Choosing moments to bound the energy of an acyclic C₁₁H₁₃ anion in the extended Hubbard model

The neutral parent is C₁₁H₁₃, with the SMILES [CH2]C=CC(C=CC=C)=CC=C. Its 11 carbons, numbered in that order, have one π orbital each, and the 10 bonds are 1–2–…–8, 9–10–11 and 4–9. The Hamiltonian is H = −t Σ hᵢⱼ + U Σ nᵢ↑nᵢ↓ + V Σ (nᵢ − 1)(nⱼ − 1), where hᵢⱼ = Σσ (c†ᵢσ cⱼσ + h.c.) hops along a bond. Here t = 1, U = 4 and V = 1 on the bonds, so energies are in units of t.

E₀ is the lowest energy of this finite lattice model with 12 π electrons. Which of 12 families of constraints raise a lower bound on it most?

Bounds are rounded outwards (lower ones down, upper ones up). Unless stated otherwise, gaps and percentages come from the printed numbers.

The Hückel levels are ±2.084, ±1.572, ±1.414, ±1, ±0.432 and 0, so 12 free electrons close a shell below a gap of 0.432, at a total of −13.00. With the interaction, the best determinant found, with Sᶻ = 1, gives E₀ ≤ −2.8096, and a Lanczos vector of spin 0 over 213,444 determinants gives E₀ ≤ −4.0557. Their difference, 1.2461, serves as the correlation energy.

A ground state makes the matrix ⟨A†B⟩ positive semidefinite for A, B in any list of operators, and has ⟨A†(Σnᵢ − 12)⟩ = 0, so the least ⟨H⟩ under these conditions is a lower bound. The first list has 1, cᵢσ, nᵢ, nᵢ↑nᵢ↓, cᵢ↑cᵢ↓, the spins Sᵢ and their adjoints. Averaging over spin rotations and the symmetry (1↔11, 2↔10, 3↔9) leaves 251 unknown moments, and the bound is −9.5926. No state has the optimal moments found. They make atom 7 empty, single and double with probabilities p₀ = 0.000, p₁ = 0.979 and p₂ = 0.021, for which Cauchy–Schwarz limits √(⟨h₆₇⟩² + ⟨h₇₈⟩²) to √(8p₁)(√p₀ + √p₂) = 0.41, yet they have √(0.972² + 1.736²) = 1.99.

At atom 4 the equations of motion are
  [c₄↑, H] = −c₃↑ − c₅↑ − c₉↑ + 4n₄↓c₄↑ + φc₄↑,
  [n₄↓c₄↑, H] = 4n₄↓c₄↑ + φn₄↓c₄↑ − (n₄↓c₃↑ − S⁻₄c₃↓ + c†₃↓c₄↑c₄↓) − (n₄↓c₅↑ − S⁻₄c₅↓ + c†₅↓c₄↑c₄↓) − (n₄↓c₉↑ − S⁻₄c₉↓ + c†₉↓c₄↑c₄↓),
where φ = (n₃ − 1) + (n₅ − 1) + (n₉ − 1) is the potential of the other atoms.
They suggest some of these 12 candidates, each taken together with adjoints, spin-rotated images and i ↔ j:
- Hubbard operators: nᵢ↓cᵢ↑ on the 11 atoms
- singlet pairs: cᵢ↑cⱼ↓ − cᵢ↓cⱼ↑ on the 10 bonds
- triplet pairs: cᵢ↑cⱼ↑ on the 10 bonds
- spin-dressed electrons: Sᶻᵢcⱼ↑ + S⁻ᵢcⱼ↓ on the 10 bonds
- charge-dressed electrons: nᵢcⱼ↑ on the 10 bonds
- pair-dressed holes: c†ⱼ↓cᵢ↑cᵢ↓ on the 10 bonds
- spin-3/2 operators: S⁺ᵢcⱼ↓ on the 10 bonds
- distant spin dressings: Sᶻᵢcₖ↑ + S⁻ᵢcₖ↓ on the 10 pairs i, k two bonds apart
- distant charge dressings: nᵢcₖ↑ on the 10 pairs i, k two bonds apart
- two-site density matrices: ρ ⪰ 0 on the 10 bonds
- three-site density matrices: ρ ⪰ 0 on the 10 connected triples
- stationarity conditions: ⟨[H, A†B]⟩ = 0, true of any eigenstate, for A and B of the form cᵢ↑ or nᵢ↓cᵢ↑

Each round tries every candidate left. The table gives the share of the remaining gap that it closes, and the best is kept. A row ends when its family is kept. We stop after six rounds. Figures for sets whose bounds aren't printed use unrounded values.

candidate | round 1 | round 2 | round 3 | round 4 | round 5 | round 6
Hubbard operators | 57% | 38% | 21%
singlet pairs | 32% | 10% | 9% | 1% | 1% | 0%
triplet pairs | 0% | 7% | 0% | 0% | 0% | 0%
spin-dressed electrons | 0% | 44%
charge-dressed electrons | 42% | 19% | 14% | 41%
pair-dressed holes | 37% | 19% | 11% | 11% | 23%
spin-3/2 operators | 0% | 10% | 0% | 0% | 0% | 0%
distant spin dressings | 0% | 7% | 9% | 9% | 19% | 20%
distant charge dressings | 4% | 1% | 4% | 10% | 17% | 17%
two-site density matrices | 40% | 0% | 0% | 0% | 0% | 0%
three-site density matrices | 79%
stationarity conditions | 0% | 14% | 5% | 8% | 13% | 13%

round | added | moments | largest block | seconds for the kept set | E₀ ≥ | gap/correlation energy
1 | three-site density matrices | 742 | 16 | 0.7 | −5.2169 | 93%
2 | spin-dressed electrons | 896 | 22 | 1.4 | −4.7040 | 52%
3 | Hubbard operators | 1030 | 30 | 1.3 | −4.5650 | 41%
4 | charge-dressed electrons | 1412 | 44 | 3.3 | −4.3558 | 24%
5 | pair-dressed holes | 1946 | 58 | 6.7 | −4.2867 | 19%
6 | distant spin dressings | 2649 | 71 | 14 | −4.2412 | 15%

The spin-dressed electrons work together with the three-site density matrices: they raise the bound by under 0.001 in round 1, but by 0.5129 in round 2. Once the three-site density matrices are in, the gain from Hubbard operators falls from 3.138 to 0.437. Leaving one family out of the final set multiplies its gap by 1.48 (three-site density matrices), 1.67 (spin-dressed electrons), 2.2 (Hubbard operators), 2.2 (charge-dressed electrons), 1.31 (pair-dressed holes) and 1.25 (distant spin dressings).

Here are some uncertified moments of the optima found, beside the symmetry-averaged trial state's.

moment | round 1 | round 2 | round 6 | trial state
⟨n₁⟩ | 1.136 | 1.130 | 1.111 | 1.127
⟨n₂⟩ | 1.054 | 1.063 | 1.054 | 1.056
⟨n₃⟩ | 1.127 | 1.165 | 1.160 | 1.199
⟨n₄⟩ | 1.043 | 1.060 | 1.109 | 1.105
⟨n₅⟩ | 1.088 | 1.075 | 1.068 | 1.024
⟨n₁↑n₁↓⟩ | 0.191 | 0.184 | 0.169 | 0.185
⟨n₂↑n₂↓⟩ | 0.182 | 0.191 | 0.179 | 0.183
⟨n₃↑n₃↓⟩ | 0.211 | 0.250 | 0.245 | 0.277
⟨n₄↑n₄↓⟩ | 0.159 | 0.200 | 0.247 | 0.245
⟨n₅↑n₅↓⟩ | 0.188 | 0.194 | 0.182 | 0.151
⟨h₁₂⟩ | 1.273 | 1.287 | 1.301 | 1.363
⟨h₂₃⟩ | 1.164 | 1.118 | 1.053 | 0.999
⟨h₃₄⟩ | 1.167 | 1.080 | 1.024 | 1.063
⟨h₄₅⟩ | 1.065 | 0.997 | 0.885 | 0.792
⟨h₅₆⟩ | 1.318 | 1.284 | 1.300 | 1.381
⟨S₁·S₂⟩ | −0.351 | −0.360 | −0.380 | −0.399
⟨S₂·S₃⟩ | −0.262 | −0.219 | −0.219 | −0.183
⟨S₃·S₄⟩ | −0.310 | −0.162 | −0.177 | −0.177
⟨S₄·S₅⟩ | −0.230 | −0.142 | −0.146 | −0.111

The mean occupations per one-electron orbital, each rounded on its own, are:

level | round 1 | round 2 | round 6 | trial state
−2.084 | 1.916 | 1.957 | 1.931 | 1.933
−1.572 | 1.897 | 1.883 | 1.890 | 1.880
−1.414 | 1.999 | 1.902 | 1.891 | 1.891
−1.000 | 1.783 | 1.879 | 1.853 | 1.849
−0.432 | 1.913 | 1.785 | 1.766 | 1.752
0.000 | 1.952 | 1.808 | 1.546 | 1.729
0.432 | 0.346 | 0.347 | 0.514 | 0.368
1.000 | 0.072 | 0.148 | 0.244 | 0.220
1.414 | 0.049 | 0.108 | 0.146 | 0.148
1.572 | 0.053 | 0.118 | 0.128 | 0.136
2.084 | 0.020 | 0.065 | 0.090 | 0.096

With the multipliers checked in interval arithmetic, the families kept give −4.2412 ≤ E₀ ≤ −4.0557. For other values of V, here is the bracket with the first list and Hubbard operators, and the share of it that one more family closes.

V | 0 | 0.5 | 2 | 4
E₀ ≤ | −3.030 | −3.490 | −5.779 | −18.895
E₀ ≥ | −4.181 | −5.220 | −9.961 | −22.385
singlet pairs | 0% | <0.1% | <0.1% | 2%
triplet pairs | 0% | 0% | 0% | 0%
spin-dressed electrons | 50% | 29% | 6% | 8%
charge-dressed electrons | 17% | 43% | 70% | 91%
pair-dressed holes | 4% | 3% | 2% | 7%
spin-3/2 operators | 0% | 0% | 0% | 0%
distant spin dressings | 34% | 20% | 4% | 2%
distant charge dressings | 8% | 28% | 56% | 76%
two-site density matrices | 10% | 32% | 22% | 27%
three-site density matrices | 60% | 68% | 69% | 95%
stationarity conditions | 0.5% | 0% | 0% | 0%